Four spin-½ fermions on a ring with two barriers

Four spin-½ fermions (ħ = m = 1) move in the continuum on a ring of circumference 6, with −3 ≤ x ≤ 3, in the potential v(x) = 0.2χ[−1.5, −0.5] + 2χ[0.5, 1.5], where χ is 1 on its interval and 0 elsewhere. They have the Rydberg-dressed repulsion w(r) = 0.5/[1 + (r/2)⁶] along the chord r = (6/π)|sin(πΔx/6)|. E is the lowest singlet without flux. What does a flux Φ of half a quantum do?

Bounds, including those on w and one-particle levels, are rounded outwards (lower ones down, upper ones up). Tabulated gaps come from the printed numbers.

The lowest one-particle levels are:
Φ | orbital | free wavenumber | energy to first order in v | certified at least
0 | 1 | 0 | 0 + 0.367 | 0.165
0 | 2, 3 | ±(1/3)π | 0.548 + 0.367 ± 0.263 | 0.646, 1.075
0 | 4, 5 | ±(2/3)π | 2.193 + 0.367 ± 0.131 | 2.394, 2.825
½ | 1, 2 | ±(1/6)π | 0.137 + 0.367 ± 0.304 | 0.191, 0.529
½ | 3, 4 | ±(1/2)π | 1.234 + 0.367 ± 0.233 | 1.343, 1.879
Dropping w gives E ≥ 2 × 0.165 + 2 × 0.646 = 1.622, and w ≥ w(6/π) ≥ 0.284 for each of six pairs raises that to 3.326.

A preliminary trial state gives E ≤ 4.06. Bazley's inequality w ≥ P[P(w + c)⁻¹P]⁻¹P − c holds for any projection P and shift c > 0. If P keeps the orbital products with energy under the cutoff 4.06 + 6c, all others stay at or above 4.06, and a finite matrix gives the bound. Projected singly, the pairs in the orbitals (1,1,2,2), even or odd under exchange, would trade means for harmonic means:
pair | number | ⟨w⟩ | 1/⟨1/(w + 0.02)⟩ − 0.02
(1,1) even | 1 | 0.445 | 0.431
(1,2) odd | 3 | 0.421 − 0.050 ≈ 0.371 | 0.358
(1,2) even | 1 | 0.421 + 0.050 ≈ 0.471 | 0.464
(2,2) even | 1 | 0.415 | 0.395
First order is about 1.622 + 0.445 + 3 × 0.371 + 0.471 + 0.415 ≈ 4.066. The cutoff 4.18 keeps ten singlets and gives 4.021. The best trial state's main configurations in the first eight orbitals have these uncertified weights.
orbitals | energy | in that matrix's lowest state | in the best trial state
(1,1,2,2) | 2 × 0.165 + 2 × 0.646 = 1.622 | 0.9860 | 0.9854
(1,2,2,3) | 0.165 + 2 × 0.646 + 1.075 = 2.532 | 0.0119 | 0.0111
(1,1,2,4) | 2 × 0.165 + 0.646 + 2.394 = 3.370 | 0.0011 | 0.0010
(1,1,2,3) | 2 × 0.165 + 0.646 + 1.075 = 2.051 | 0.0009 | 0.0009
(1,2,3,4) | 0.165 + 0.646 + 1.075 + 2.394 = 4.280 | left out | 0.0007
(1,2,2,5) | 0.165 + 2 × 0.646 + 2.825 = 4.282 | left out | 0.0006
all others | – | 0.0001 | 0.0003

Rayleigh–Ritz gives upper bounds, and gaps are relative to w's effect, 2.43.
c | cutoff | states | lower | upper | gap | time
0.02 | 4.18 | 10 | 4.021 | 4.056 | 1.4% | 60 ms
0.3 | 5.86 | 25 | 4.0485 | 4.0516 | 0.13% | 60 ms
0.7 | 8.26 | 63 | 4.05033 | 4.05134 | 0.042% | 70 ms
1.5 | 13.06 | 183 | 4.051132 | 4.051188 | 0.0023% | 0.14 s
3 | 22.06 | 572 | 4.051139 | 4.051187 | 0.0020% | 0.39 s
5 | 34.06 | 1452 | 4.051141 | 4.051187 | 0.0019% | 2.5 s
At the fixed cutoff 22.06, c = 0.15 gives 4.051129, c = 1.5 gives 4.051137, c = 3 gives 4.051139 and c = 3.3 gives only the omitted states' 22.06 − 6 × 3.3 = 2.26. Altogether 4.051141 ≤ E ≤ 4.051187. Even without w, the enclosures of the orbital energies would leave a gap of 4.0×10⁻⁵.

The same method encloses the other states.
state | bound without w | main orbitals and weight | lower | upper | minus E
lowest triplet at Φ = 0 | 2.051 | (1,1,2,3), over 99% | 4.504799 | 4.504876 | [0.453612, 0.453735]
lowest quintet at Φ = 0 | 4.280 | (1,2,3,4), over 99% | 6.68377 | 6.68388 | [2.632583, 2.632739]
lowest singlet at Φ = ½ | 1.440 | (1,1,2,2), 99% | 3.872028 | 3.872090 | [−0.179159, −0.179051]
lowest triplet at Φ = ½ | 2.254 | (1,1,2,3), over 99% | 4.715525 | 4.715589 | [0.664338, 0.664448]
lowest quintet at Φ = ½ | 3.942 | (1,2,3,4), over 99% | 6.34606 | 6.34618 | [2.294873, 2.295039]
The flux lowers the ground state by between 0.179051 and 0.179159. The ground state is a singlet at both fluxes.

Other repulsions give:
w | ground state at Φ = 0 | at Φ = ½ | shift
0.05/[1 + (r/2)⁶] | singlet [1.86825, 1.86830] | singlet [1.68642, 1.68649] | [−0.18188, −0.18176]
0.125/[1 + (r/2)⁶] | singlet [2.23406, 2.23411] | singlet [2.05221, 2.05228] | [−0.18190, −0.18178]
0.25/[1 + (r/2)⁶] | singlet [2.84187, 2.84192] | singlet [2.66045, 2.66052] | [−0.18147, −0.18135]
0.75/[1 + (r/2)⁶] | singlet [5.25293, 5.25300] | singlet [5.07768, 5.07775] | [−0.17532, −0.17518]